A Landau-level droplet of five spin-polarized fermions at L = 29 with V₁, V₃ and V₅ repulsion: bounds from smaller clusters

Five spin-polarized fermions in the plane are restricted to one Landau level, with orbitals of angular momentum 0, 1, 2, … and total angular momentum L = 29, which leaves 164 states. A pair of relative angular momentum m (odd) has the energy V_m = 1 at m = 1, 0.5 at m = 3, 0.25 at m = 5 and 0 beyond. Bound the least interaction energy E.

Bounds are rounded outwards (lower ones down, upper ones up), the certificate's constant down, and the first term of each S(x) up. Gaps come from the printed numbers.

The energy is Σ V_m n_m, where n_m ≥ 0 is the mean number of pairs with that m, so conditions on the n_m bound it from below. The m of the 10 pairs sum to 5/2 times the part of L that isn't in the centre of mass, so Σ m n_m ≤ 5·29/2 = 72.5, a mean m ≤ 29/4. That allows n₇ = 10, so it gives only E ≥ 0.

The guiding-centre structure factor at wave number √x is a mean square. Averaged over directions, that says S(x) = 2.5 exp(x/2) + Σ n_m L_m(x) ≥ 0, with Laguerre's L_m. With the first term rounded up, that optimum has S(0.5) ≈ 3.22 + 10·(−0.518) ≈ −2.0. Imposing it at 19 points up to x = 5 gives 1.25, at n₁ ≈ 1.26, n₇ ≈ 7.74 and n₁₇ ≈ 1.00 (rounded afterwards). The rounded certificate is V_m ≥ 0.6965 − 0.0476 m + 0.701 L_m(0.5) for m = 1, 3, …, 29, so E ≥ 10·0.6965 − 0.0476·72.5 − 0.701·3.22 ≥ 1.25.

Clusters give another bound. Let e_k(M) be the least energy of k particles with angular momentum M. Any k of the five have the same energy per pair as the whole, and a mean internal M ≤ 29(k − 1)/4, so the lower convex hull of e_k over all M ≤ 29 bounds that energy. Only M near the mean are listed, but the hull also takes in the others, bounded by diagonalization or by the hull for k − 1.
k = 3, mean M ≤ 29/2: for M = 10 to 19, e₃ ≥ 0.9606, 0.812, 0.4657, 0.4657, 0.4657, 0.1751, 0.1751, 0.1751, 0.0368, 0.0368. The hull rests on M = 12 and 15, so E ≥ (10/3)·[(1/6)·0.4657 + (5/6)·0.1751] ≥ 0.74.
k = 4, mean M ≤ 87/4: for M = 17 to 26, e₄ ≥ 1.6733, 1.3793, 1.3793, 1.2981, 1.1663, 0.8864, 0.8864, 0.8183, 0.8183, 0.5164. The hull rests on M = 18 and 22, so E ≥ (10/6)·[(1/16)·1.3793 + (15/16)·0.8864] ≥ 1.52.

From above, the best single configuration, in the orbitals 3, 5, 6, 7, 8, has n₁, n₃, …, n₁₅ ≈ 1.84, 1.38, 1.18, 1.33, 1.63, 1.22, 1.02, 0.39 and, from all its unrounded n_m, E ≤ 2.83. Diagonalization gives 0.97, 1.70, 1.41, 2.03, 1.55, 0.98, 0.55, 0.38 and E ≤ 2.18.
bound | largest matrix | E ≥ | gap/2.18 | time
pairs | 1 | 0.00 | 100% | –
pairs and S(x) | 1 | 1.25 | 43% | 7 ms
k = 3 | 30 | 0.74 | 66% | 10 ms
k = 4 | 150 | 1.52 | 30% | 40 ms

For L = 26 to 31, the best of these methods, rerun at each L, put E in [1.99, 2.59], [1.83, 2.46], [1.68, 2.29], [1.52, 2.18], [1.40, 1.94], [1.28, 1.93].